The transverse-field Ising model on a 13-site fragment of the face-centred cubic lattice, at Γ = 1.5

With Pauli matrices on 13 sites, H = C − Γ Σ Xᵢ and C = Σ J ZᵢZⱼ over 27 bonds:
J = 1 on 1–3, 1–4, 2–3, 2–5, 2–6, 2–7, 2–8, 3–4, 3–6, 3–8, 5–6, 5–7, 5–9, 5–10, 6–8, 6–9, 6–10, 7–8, 7–10, 7–11, 8–10, 8–11, 9–10, 9–12, 9–13, 10–11, 12–13
Bound the lowest energy E₀.

Bounds are rounded outwards (lower ones down, upper ones up), and the values g(b) are rounded down before they are summed. Errors come from the printed bounds.

C is least, −9, in 162 configurations, such as {3,5,7,8,9} down, which frustrates 1–4, 2–6, 3–8, 5–7, 5–9, 6–10, 7–8, 10–11, 12–13. So −9 − 13×1.5 = −28.5 ≤ E₀ ≤ −19.5, the energy with every X = 1. Give each site half of its bonds' energy, of size at most ½Σ|J|. Xᵢ anticommutes with that, so E₀ ≥ −4×√(1.5² + 1²) − √(1.5² + 1.5²) − 5×√(1.5² + 2.5²) − 3×√(1.5² + 3²) ≥ −33.973. That ignores frustration. Sharing out only 0.25C, and bounding the rest by C's minimum, E₀ ≥ −0.75×9 − 4×√(1.5² + 0.25²) − √(1.5² + 0.375²) − 5×√(1.5² + 0.625²) − 3×√(1.5² + 0.75²) ≥ −27.536.

No off-diagonal element is positive, so E₀ ≥ min Hψ/ψ over configurations, for any ψ > 0 (Barta). Take ψ = r^(C/2) with r = 0.808. If flipping site i raises C by 2bᵢ, then Hψ/ψ = Σ g(bᵢ) with g(b) = −b/2 − 1.5×0.808ᵇ, which is at least −3.418 at b = 6, −3.017 at 5, −2.64 at 4, −2.292 at 3, −1.98 at 2, −1.712 at 1, −1.5 at 0, −1.357 at −1, −1.298 at −2, −1.344 at −3, −1.52 at −4, −1.856 at −5, −2.391 at −6. The worst configuration at each value of C:
C | configurations | down spins of the worst | Hψ/ψ
−9 | 162 | {3,5,7,8,9} | 3g(3) + 3g(2) + 3g(1) + 4g(0) ≥ −23.952
−7 | 702 | {3,5,8,9} | g(4) + 3g(3) + g(2) + g(1) + 5g(0) + 2g(−1) ≥ −23.422
−5 | 1152 | {1,2,4,8,9} | g(5) + g(4) + 2g(3) + 5g(0) + 3g(−1) + g(−2) ≥ −23.11
−3 | 1170 | {3,7,9} | 3g(5) + 4g(0) + 3g(−1) + 3g(−2) ≥ −23.016
−1 | 1254 | {3,8,9} | g(5) + g(4) + g(3) + 5g(0) + 2g(−1) + g(−2) + 2g(−3) ≥ −22.149
1 | 1230 | {1,8,9} | g(6) + g(5) + g(2) + 3g(0) + 2g(−1) + 2g(−2) + 3g(−3) ≥ −22.257
3 | 854 | {1,2,9} | 2g(5) + g(2) + 3g(0) + 2g(−1) + g(−2) + 2g(−3) + 2g(−4) ≥ −22.254
5 | 642 | {1,2,4,8} | g(4) + 2g(3) + 2g(0) + 2g(−1) + 3g(−2) + g(−3) + g(−4) + g(−5) ≥ −21.552
7 | 474 | {3,9} | 2g(5) + 4g(0) + g(−2) + 3g(−3) + 2g(−4) + g(−5) ≥ −22.26
9 | 202 | {1,2,12} | g(5) + 2g(2) + 2g(0) + g(−1) + 4g(−3) + 2g(−4) + g(−6) ≥ −22.141
11 | 150 | {1,8} | g(6) + g(2) + g(0) + 2g(−1) + 2g(−2) + 2g(−3) + 2g(−4) + 2g(−5) ≥ −21.648
13 | 102 | {1,9} | g(5) + g(2) + 3g(0) + 3g(−3) + 2g(−4) + 2g(−5) + g(−6) ≥ −22.672
15 | 18 | {8} | g(6) + g(−1) + 4g(−2) + 3g(−3) + 2g(−4) + 2g(−5) ≥ −20.751
17 | 42 | {3} | g(5) + 2g(0) + 2g(−2) + 2g(−3) + 2g(−4) + 3g(−5) + g(−6) ≥ −22.3
19 | 18 | {1,12} | 2g(2) + 2g(0) + 3g(−3) + 3g(−5) + 3g(−6) ≥ −23.733
21 | 6 | {11} | g(3) + 4g(−2) + g(−3) + 2g(−4) + 4g(−5) + g(−6) ≥ −21.683
23 | 12 | {1} | g(2) + g(0) + 2g(−2) + 2g(−3) + 4g(−5) + 3g(−6) ≥ −23.361
27 | 2 | {} | 4g(−2) + g(−3) + 5g(−5) + 3g(−6) ≥ −22.989
So Barta's bound is E₀ ≥ −23.952.

The eigenvector certifies −22.37247 ≤ E₀ ≤ −22.37246. It has mean X ≈ 0.90, and weight ≈ 0.13 on the 162 minima of C. Optimized Barta and Rayleigh bounds, with sizes counted after symmetry, and errors from that upper end relative to the 2.87246 that it gains below −19.5:
  log ψ ∝ C (1 parameter): −23.930 (54%) and −22.325 (1.7%)
  a weight per bond (14 parameters): −23.688 (46%) and −22.328 (1.5%)
  + ZᵢZⱼ at distance 2 (26 parameters, 0.3 s): −22.819 (16%) and −22.3681 (0.15%)
  + all ZᵢZⱼ (32 parameters, 0.1 s): −22.778 (14%) and −22.3685 (0.14%)
  + any function of each bᵢ (50 parameters, 1 s): −22.470 (3.4%) and −22.3720 (0.016%)
Minimizing ⟨H⟩ subject only to ⟨O†O⟩ ≥ 0 needs no enumeration. It gives −22.594 (7.7%; 103 moments) with O spanned by 1 and single Paulis, −22.594 (7.7%; 315 moments) with bond ZZ too and −22.3814 (0.31%; 2412 moments, 5 s) with all bond strings.

The two simple lower bounds at other fields, each retuned, with wC shared out among the sites and the rest bounded by C's minimum:
Γ | w | anticommutation ≥ | r | Barta ≥ | E₀ ≤
0.25 | 0.05 | −12.11 | 0.6 | −10.89 | −10.02
1 | 0.15 | −21.35 | 0.761 | −18.35 | −16.69
3 | 0.45 | −46.05 | 0.8777 | −41.92 | −40.73
10 | 1 | −133.18 | 0.955 | −131.15 | −130.61